Landau levels with both Rashba and Dresselhaus coupling

An electron in the continuum plane has H = ½π² + (σ_xπ_y − σ_yπ_x) + ½(σ_xπ_x − σ_yπ_y) − 0.05σ_z, with π = p + 0.25(−y, x) for a field B = 0.5, Pauli matrices σ and ħ = m = e = 1. With n the Landau index, the parity (−1)ⁿσ_z is conserved. Enclose E, the second Landau level of parity −1.

Bounds, including intermediate ones, are rounded outwards (lower ones down, upper ones up). Relative gaps and percentages come from the printed numbers.

The state (n, σ_z) has energy ½(n + ½) − 0.05σ_z. The Rashba term joins (n, ↑) to (n + 1, ↓), with the squared element 2·0.5·1²(n + 1) = (n + 1). The Dresselhaus term joins (n, ↓) to (n + 1, ↑), with 0.25(n + 1). The sector is a chain with energies aᵢ and bonds bᵢ from i to i + 1:
i | n, spin | aᵢ | bᵢ²
0 | 0, ↓ | 0.3 | 0.25
1 | 1, ↑ | 0.7 | 2
2 | 2, ↓ | 1.3 | 0.75
3 | 3, ↑ | 1.7 | 4
4 | 4, ↓ | 2.3 | 1.25
5 | 5, ↑ | 2.7 | 6
6 | 6, ↓ | 3.3 | 1.75
7 | 7, ↑ | 3.7 | 8
8 | 8, ↓ | 4.3 | 2.25
9 | 9, ↑ | 4.7 | 10
10 | 10, ↓ | 5.3 | 2.75
11 | 11, ↑ | 5.7 | 12
12 | 12, ↓ | 6.3 | 3.25
13 | 13, ↑ | 6.7 | 14

Cutting the chain gives upper bounds. For lower bounds, Cauchy–Schwarz trades each bond b of the tail for shifts −w and −b²/w of its two sites. If the tail then stays above ε, there are at most as many levels below ε as negative pivots dᵢ = aᵢ − ε − bᵢ²/dᵢ₊₁.

Keep 6 sites, with w alternating between 2.2 and 0.92 from b₅ on. Site 6 becomes 3.3 − 0.92 − 6/2.2 ≥ −0.35, and site 7 becomes 3.7 − 2.2 − 1.75/0.92 ≥ −0.41. Every two sites these rise by 0.091 and 0.46. At ε = −0.42:
  d₅ = 3.12 − 2.2 ≈ 0.920
  d₄ = 2.72 − 1.25/0.920 ≈ 1.361304
  d₃ = 2.12 − 4/1.361304 ≈ −0.81836
  d₂ = 1.72 + 0.75/0.81836 ≈ 2.6365
  d₁ = 1.12 − 2/2.6365 ≈ 0.3614
  d₀ = 0.72 − 0.25/0.3614 ≈ 0.028
With one negative pivot, E ≥ −0.42. The plain cut at ε = −0.14 has
  d₅ = 2.84
  d₄ = 2.44 − 1.25/2.84 ≈ 1.99986
  d₃ = 1.84 − 4/1.99986 ≈ −0.16014
  d₂ = 1.44 + 0.75/0.16014 ≈ 6.123
  d₁ = 0.84 − 2/6.123 ≈ 0.5134
  d₀ = 0.44 − 0.25/0.5134 ≈ −0.047
With two negative pivots, E ≤ −0.14.

Keep 12 sites, with w alternating between 2 and 0.64 from b₁₁ on. Site 12 becomes 6.3 − 0.64 − 12/2 ≥ −0.34000, and site 13 becomes 6.7 − 2 − 3.25/0.64 ≥ −0.37813. Every two sites these rise by 0 and 0.22. At ε = −0.39197:
  d₁₁ = 6.09197 − 2 ≈ 4.09197
  d₁₀ = 5.69197 − 2.75/4.09197 ≈ 5.019922
  d₉ = 5.09197 − 10/5.019922 ≈ 3.0999072
  d₈ = 4.69197 − 2.25/3.0999072 ≈ 3.96614182
  d₇ = 4.09197 − 8/3.96614182 ≈ 2.07489639
  d₆ = 3.69197 − 1.75/2.07489639 ≈ 2.848554392
  d₅ = 3.09197 − 6/2.848554392 ≈ 0.985638446
  d₄ = 2.69197 − 1.25/0.985638446 ≈ 1.42375648
  d₃ = 2.09197 − 4/1.42375648 ≈ −0.7174992
  d₂ = 1.69197 + 0.75/0.7174992 ≈ 2.7372673
  d₁ = 1.09197 − 2/2.7372673 ≈ 0.3613143
  d₀ = 0.69197 − 0.25/0.3613143 ≈ 0.000052
With one negative pivot, E ≥ −0.39197. The plain cut at ε = −0.39141 has
  d₁₁ = 6.09141
  d₁₀ = 5.69141 − 2.75/6.09141 ≈ 5.23995459
  d₉ = 5.09141 − 10/5.23995459 ≈ 3.182996515
  d₈ = 4.69141 − 2.25/3.182996515 ≈ 3.98452892445
  d₇ = 4.09141 − 8/3.98452892445 ≈ 2.08364442678
  d₆ = 3.69141 − 1.75/2.08364442678 ≈ 2.85153541415
  d₅ = 3.09141 − 6/2.85153541415 ≈ 0.9872804247
  d₄ = 2.69141 − 1.25/0.9872804247 ≈ 1.425305691
  d₃ = 2.09141 − 4/1.425305691 ≈ −0.715005512
  d₂ = 1.69141 + 0.75/0.715005512 ≈ 2.74035296
  d₁ = 1.09141 − 2/2.74035296 ≈ 0.36157701
  d₀ = 0.69141 − 0.25/0.36157701 ≈ −0.0000056
With two negative pivots, E ≤ −0.39141.

In exact arithmetic, with gaps relative to the cyclotron energy 0.5:
sites | first w | lower | upper | relative gap | seconds
2 | 2.1 | −1.0 | 1.1 | 4.2 | 0.02
3 | 1.3 | −1.0 | 0.5 | 3.0 | 0.02
4 | 2.1 | −0.64 | 0.36 | 2.0 | 0.03
5 | 1.4 | −0.61 | −0.02 | 1.2 | 0.04
6 | 2.2 | −0.42 | −0.14 | 0.56 | 0.04
8 | 2.1 | −0.398 | −0.338 | 0.12 | 0.03
10 | 2 | −0.3921 | −0.3846 | 0.015 | 0.04
12 | 2 | −0.39197 | −0.39141 | 0.0011 | 0.04
15 | 0.62 | −0.3919566 | −0.3919537 | 5.8e-6 | 0.04
18 | 2 | −0.391956506 | −0.391956490 | 3.2e-8 | 0.04

The eigenstate's weights on sites 0 to 11 are about 0.1011, 0.1937, 0.0517, 0.0753, 0.1486, 0.1912, 0.1414, 0.0575, 0.0292, 0.0068, 0.0027 and 4.4e-4, with the rest further along (uncertified). The unrounded weights of all sites give ⟨σ_z⟩ ≈ 0.050. Second-order perturbation theory from site 1 gives 0.7 + 0.25/0.4 − 2/0.6 ≈ −2.008, which is below the best lower bound by 323% of 0.5.

The first three levels of each parity:
parity | level | lower | upper
+1 | 1 | −0.90439 | −0.90438
+1 | 2 | −0.48580 | −0.48579
+1 | 3 | −0.04110 | −0.04109
−1 | 1 | −0.88995 | −0.88994
−1 | 2 | −0.39196 | −0.39195
−1 | 3 | 0.13622 | 0.13623
The ground level has parity +1, and the first gap lies between 0.01443 and 0.01445, against 0.1 without spin–orbit coupling.